Electron capture from hydrogen (n = 1) into C⁵⁺ (n = 5)

An electron in ℝ³ has H = −½Δ − 6/r_A − 1/r_B in atomic units, with A and B fixed R apart. In ξ = (r_A+r_B)/R and η = (r_B−r_A)/R, the level 5gσ of CH⁶⁺ has axial angular momentum m = 0, no node in ξ and 4 nodes in η, and 6hσ has one more in η (the names are those of the united atom). How close do their energies E come for 15 ≤ R ≤ 25?

Bounds are rounded outwards (lower ones down, upper ones up). Percentages and the tables' bounds on the gap come from the printed numbers.

A's n = 5 parabolic state with n₁ = 0, n₂ = 4 has E ≈ −18/25 − 1/R − 5/R² − 25/R³, and B's n = 1 state with n₂ = 0 has E ≈ −1/2 − 6/R. To order 1/R these uncertified curves meet at 5/(11/50) = 22.7, and with all their terms at 21.4. Their combinations have 4 + 0 = 4 or 5 nodes in η.

With E = −2p²/R², 2r_Ar_B(H−E) is the sum of X = −∂(ξ²−1)∂ + p²(ξ²−1) − 7Rξ on ξ > 1 and Y = −∂(1−η²)∂ + p²(1−η²) − 5Rη on |η| < 1. Both levels use X's lowest eigenvalue α, with Y's fifth or sixth β. Those never coincide, so 5gσ and 6hσ can't cross. As α + β grows with p and vanishes at a level, the level is above a trial energy exactly when α + β > 0 there. On Laguerre and Legendre series, X and Y are diagonal plus a sum of squares. Dropping the squares beyond a cut gives exact floors under α and β, and zeroing the coefficients beyond it gives ceilings.
At R = 21.3637 and p = 13.3523, 5gσ has α ≤ −127.900 and β ≤ 127.899, so α + β ≤ −0.001, and 6hσ has α ≥ −127.9001 and β ≥ 127.9008, so α + β ≥ 0.0007. In Y, 178.3(1−η²) − 106.8η crests at η = −0.30 with the value 194.3, 66.4 above 5gσ's β ≈ 127.9, so the electron has to tunnel from B to A.

At 21.3637, cuts at N Laguerre and L Legendre terms give:
N | L | 5gσ | 6hσ | apart by at least | time
2 | 15 | [−0.840, −0.781] | [−0.786, −0.746] | overlap | 8 ms
2 | 17 | [−0.808, −0.781] | [−0.786, −0.774] | overlap | 9 ms
2 | 19 | [−0.7851, −0.7811] | [−0.7846, −0.7807] | overlap | 10 ms
3 | 21 | [−0.781354, −0.781255] | [−0.781258, −0.781225] | overlap | 10 ms
3 | 24 | [−0.7812686, −0.7812620] | [−0.7812431, −0.7812372] | 0.0000189 | 10 ms
4 | 24 | [−0.7812627, −0.7812624] | [−0.7812379, −0.7812376] | 0.0000245 | 10 ms

From 15 to 25 the two trade places. The last column has each one's probability (uncertified) of being on B's side of the crest in Y's potential.
R | 5gσ | 6hσ | gap ≤ | on B
15 | [−0.902, −0.901] | [−0.822, −0.821] | 0.081 | >0.99, <0.01
21.355 | [−0.781367, −0.781366] | [−0.781281, −0.781280] | 8.7×10⁻⁵ | 0.98, 0.02
21.361 | [−0.781291, −0.781290] | [−0.781256, −0.781255] | 3.6×10⁻⁵ | 0.86, 0.14
21.3637 | [−0.78126243, −0.78126242] | [−0.78123765, −0.78123764] | 2.48×10⁻⁵ | 0.50, 0.50
21.366 | [−0.781247, −0.781246] | [−0.781215, −0.781214] | 3.3×10⁻⁵ | 0.17, 0.83
21.37 | [−0.781229, −0.781228] | [−0.781165, −0.781164] | 6.5×10⁻⁵ | 0.04, 0.96
25 | [−0.771, −0.770] | [−0.741, −0.740] | 0.031 | <0.01, >0.99

A table says nothing between its rows, but the product RE falls as R grows, by the virial theorem. So on a stretch [x, y] the gap is at least (y × 6hσ's floor at y − x × 5gσ's ceiling at x)/y. For instance,
on [24.16, 25], (24.16×0.772 − 25×0.741)/25 ≥ 0.00506;
on [23.52, 24.16], (23.52×0.774 − 24.16×0.749)/24.16 ≥ 0.00449;
on [23.03, 23.52], (23.03×0.775 − 23.52×0.756)/23.52 ≥ 0.00285;
on [21.36384, 21.36411], (21.36384×0.781261 − 21.36411×0.781235)/21.36411 ≥ 1.61×10⁻⁵;
on [21.36357, 21.36384], (21.36357×0.7812635 − 21.36384×0.7812365)/21.36384 ≥ 1.71×10⁻⁵;
on [21.36329, 21.36357], (21.36329×0.781266 − 21.36357×0.7812388)/21.36357 ≥ 1.69×10⁻⁵;
on [16.1, 17.3], (16.1×0.873 − 17.3×0.802)/17.3 ≥ 0.0104;
on [15, 16.1], (15×0.901 − 16.1×0.811)/16.1 ≥ 0.0284.
75 stretches prove a gap of at least 1.50×10⁻⁵, 114 stretches (1.5 s) prove 2.30×10⁻⁵, and 191 stretches (3.5 s) prove 2.44×10⁻⁵. So the least gap is in [2.44×10⁻⁵, 2.48×10⁻⁵], which fixes it to 1.6%; its top end is 0.0050% of hydrogen's n = 1 binding energy.

The slopes of the two series differ by 5/R² − 10/R³ − 75/R⁴ = 0.00954 at R = 21.4. With that, Landau–Zener theory (no bound) gives even odds of capture in one passage at the radial speed π(2.48×10⁻⁵)²/(2 ln 2 × 0.00954) = 1.5×10⁻⁷.